Random pinning in a harmonic body-centred tetragonal lattice: the zero-point energy

Atoms of mass 1 on the infinite body-centred tetragonal lattice (square layers, each site above the centre of a square) have one displacement x each. A site has 4 in-plane bonds and 8 interlayer bonds. A bond costs ½K(x_i − x_j)², with K = 1 (in-plane) and 2 (interlayer), and each site has a tether ½x². Independently, with probability 1/4, each tether has its stiffness multiplied by 9.
Bound the quantum ground-state energy per atom, e, with ħ = 1.

Bounds and ranges, including those in percent, are rounded outwards (lower ends down, upper ends up). Gaps and other percentages come from the printed bounds.

Let ξ = 1 or 9 be the factor on a tether's stiffness, so that ξ_k = ⟨ξᵏ⟩ = 3, 21, 183, 1641. With D the force-constant matrix in mass-weighted coordinates, e = ½ tr √D per atom. This is 2.260475 to 2.260477 if every ξ = 1, and 2.675813 to 2.675814 if every ξ = 9. It is jointly concave in the ξ's and, as a trace norm, jointly convex in their square roots. By Jensen's inequality, the uniform crystal with ξ = 3 gives e ≤ 2.3724, and that with ξ = 9/4 = ⟨√ξ⟩² gives e ≥ 2.3311. Raising one ξ lowers D^(−1/2), and with it the slope of e in any other, so e is also concave in the probability. Two pure domains thus give e ≥ 3/4 × 2.260475 + 1/4 × 2.675813 ≥ 2.3643.

At most μ₀ = 1 mode per atom can have ω > 0. The moments μ_k = tr Dᵏ per atom are sums over closed walks on the atoms. Staying has the weight (20 + ξ)/m, and stepping along a bond −K/m. Using one tether j times brings a factor ξ_j:
μ₁ = 20 + ξ₁ = 23
μ₂ = 436 + 40ξ₁ + ξ₂ = 577
μ₃ = 9968 + 1308ξ₁ + 60ξ₂ + ξ₃ = 15335
μ₄ = 235684 + 39872ξ₁ + 2544ξ₂ + 72ξ₁² + 80ξ₃ + ξ₄ = 425653

Now 2e sums ω over the modes, and μ_k sums ω²ᵏ. By Hölder's inequality, e ≤ ½√(μ₀μ₁) ≤ 2.3980 and e ≥ ½√(μ₁³/μ₂) ≥ 2.2960. Polynomials that are nonnegative for ω ≥ 0 and have no odd power beyond ω, summed over the modes, do better:
(ω − 4)²(ω − 5)²(ω² + 18ω + 101) = ω⁶ − 102ω⁴ + 6141ω² − 29160ω + 40400 ≥ 0, so 58320e ≤ 40400μ₀ + 6141μ₁ − 102μ₂ + μ₃, or e ≤ 2.3684.
ω(ω − 5)⁴(ω³ + 20ω² + 145ω + 400) = ω⁸ − 105ω⁶ + 4375ω⁴ − 109375ω² + 250000ω ≥ 0, so 500000e ≥ 109375μ₁ − 4375μ₂ + 105μ₃ − μ₄, or e ≥ 2.3515.

Such polynomials with n double roots need the moments up to μ_2n, and the best roots are Gauss nodes. The moments are exact, from an expansion in the fluctuations of ξ with the listed number of terms.
n | μ_2n/μ_(2n−1) | terms | e ≥ | e ≤ | gap/upper bound | seconds from n − 1 to n
2 | 27.8 | 80 | 2.3547 | 2.3678 | 0.55% | 0.004
3 | 29.6 | 412 | 2.36284 | 2.36548 | 0.11% | 0.007
4 | 30.9 | 2084 | 2.36445 | 2.36517 | 0.030% | 0.02
5 | 31.9 | 10228 | 2.364904 | 2.365109 | 0.0087% | 0.08
6 | 32.6 | 49476 | 2.365031 | 2.365095 | 0.0027% | 0.5
8 | 33.5 | 1124130 | 2.365083 | 2.365090 | 0.00030% | 15
In all, 2.365083 ≤ e ≤ 2.365090.

The random mixture lies 0.032% to 0.034% above two pure domains. At other probabilities, with n = 7:
probability | μ₁ | μ₂ | e ≥ | e ≤ | excess over domains
0.1 | 21.8 | 517 | 2.302364 | 2.302410 | 0.015% to 0.018%
0.5 | 25 | 677 | 2.469100 | 2.469105 | 0.038% to 0.039%
0.75 | 27 | 777 | 2.572652 | 2.572654 | 0.026% to 0.027%
0.9 | 28.2 | 837 | 2.634591 | 2.634593 | 0.011% to 0.012%